Quantum Max Cut on a triangle-free graph with 12 vertices and 17 edges

On 12 qubits, hᵢⱼ = (1 − SWAPᵢⱼ)/2 projects on a singlet. Bound the top eigenvalue λ of Σ hᵢⱼ over the 17 edges 1–2, 1–8, 2–3, 2–5, 3–4, 3–9, 4–5, 4–12, 5–6, 6–7, 6–11, 7–8, 7–10, 8–9, 9–10, 10–11, 11–12.

Bounds are rounded outwards (lower ones down, upper ones up). Percentages come from the printed bounds, and the share of λ that the matching achieves is rounded down.

Any state's score bounds λ from below. A maximum cut, {1,3,5,7,9,11,12} | {2,4,6,8,10}, misses 3–9, 11–12, and scores 15/2 as a product state. Singlets on the matching 1–8, 2–5, 3–9, 4–12, 6–11, 7–10 leave 1/4 on the other edges, and score 6 + 11/4 = 8.75.

From above, a star of d edges has Σh ≤ (d+1)/2, so the positive parts of 2⟨h⟩ − 1 form a fractional matching. Its dual, yᵢ + yⱼ ≥ 1 with y = 1/2 on every vertex, gives λ ≤ (17 + 6)/2 = 11.5.

Squares of Hermitian operators are nonnegative, and expand by h² = h and {hᵢⱼ, hᵢₖ} = (hᵢⱼ + hᵢₖ − hⱼₖ)/2. Images are under (1 12)(2 4)(3 5)(6 9)(7 10)(8 11).
  (3 − 2(h₁,₂ + h₁,₈))² = 9 − 6(h₁,₂ + h₁,₈) − 2h₂,₈, weight 1, 2 images
  (2 − (h₁,₂ + h₂,₃ + h₂,₅))² = 4 − 2(h₁,₂ + h₂,₃ + h₂,₅) − 0.5(h₁,₃ + h₁,₅ + h₃,₅), weight 3, 2 images
  (2 − (h₂,₃ + h₃,₄ + h₃,₉))² = 4 − 2(h₂,₃ + h₃,₄ + h₃,₉) − 0.5(h₂,₄ + h₂,₉ + h₄,₉), weight 3, 2 images
  (2 − (h₆,₇ + h₇,₈ + h₇,₁₀))² = 4 − 2(h₆,₇ + h₇,₈ + h₇,₁₀) − 0.5(h₆,₈ + h₆,₁₀ + h₈,₁₀), weight 3, 2 images
  (2 − (h₁,₈ + h₇,₈ + h₈,₉))² = 4 − 2(h₁,₈ + h₇,₈ + h₈,₉) − 0.5(h₁,₇ + h₁,₉ + h₇,₉), weight 3, 2 images
  (2 − (h₃,₉ + h₈,₉ + h₉,₁₀))² = 4 − 2(h₃,₉ + h₈,₉ + h₉,₁₀) − 0.5(h₃,₈ + h₃,₁₀ + h₈,₁₀), weight 3, 2 images
The weighted sum is ≥ 0, with constant 2×9 + 2×3×4 + 2×3×4 + 2×3×4 + 2×3×4 + 2×3×4 = 138. Dropping non-edges, each coefficient of −h should reach 12:
  1–2, 4–12: 6 + 3×2 = 12
  1–8, 11–12: 6 + 3×2 = 12
  2–3, 4–5: 2×3×2 = 12
  2–5, 3–4: 2×3×2 = 12
  3–9, 5–6: 2×3×2 = 12
  6–7, 9–10: 2×3×2 = 12
  6–11, 8–9: 2×3×2 = 12
  7–8, 10–11: 2×3×2 = 12
  7–10: 2×3×2 = 12
So λ ≤ 138/12 = 11.5.

Diagonalization certifies 10.4587 ≤ λ ≤ 10.4588. Measured from the lower end, the stars are 10% off and these squares 10%. At level k of a hierarchy, a semidefinite program finds the best sum of squares of degree-k polynomials in Paulis or swaps:
  Pauli level 1 (36 moments): λ ≤ 15.4589, 48% off
  swap level 1 (801 moments, 0.3 s): λ ≤ 10.7966, 3.2% off
  Pauli level 2 (801 moments, 0.7 s): λ ≤ 10.5582, 0.95% off

Uncertified ⟨h⟩ at swap level 1 (in brackets, the top eigenstate), for one edge of each symmetry class: 0.64 (0.58) on 1–2, 0.69 (0.73) on 1–8, 0.56 (0.51) on 2–3, 0.69 (0.75) on 2–5, 0.62 (0.55) on 3–9, 0.67 (0.69) on 6–7, 0.58 (0.53) on 6–11, 0.63 (0.61) on 7–8, 0.63 (0.60) on 7–10. The relaxation puts 17.527 on the 55 pairs within {1…11}, where a total spin ≥ 1/2 allows (11 − 1)(11 + 3)/8 = 17.5. That constraint with its symmetry images gives 10.7948, closing 1% of the gap.

Total spin 6 scores 0. For each lower total spin S, the top eigenvalue, and its bound from swap level 1 with ⟨hS²⟩ = S(S+1)⟨h⟩ imposed:
  S = 5, irrep [11,1], dimension 12 − 1 = 11: 2.800; bound 2.911
  S = 4, irrep [10,2], dimension 66 − 12 = 54: 5.344; bound 5.662
  S = 3, irrep [9,3], dimension 220 − 66 = 154: 7.376; bound 7.895
  S = 2, irrep [8,4], dimension 495 − 220 = 275: 9.024; bound 9.477
  S = 1, irrep [7,5], dimension 792 − 495 = 297: 10.123; bound 10.486
  S = 0, irrep [6,6], dimension 924 − 792 = 132: 10.459; bound 10.757
Only S = 0 and 1 have bounds reaching λ.

By the printed squares alone, the matching achieves 8.75/11.5 ≥ 76.0% of λ.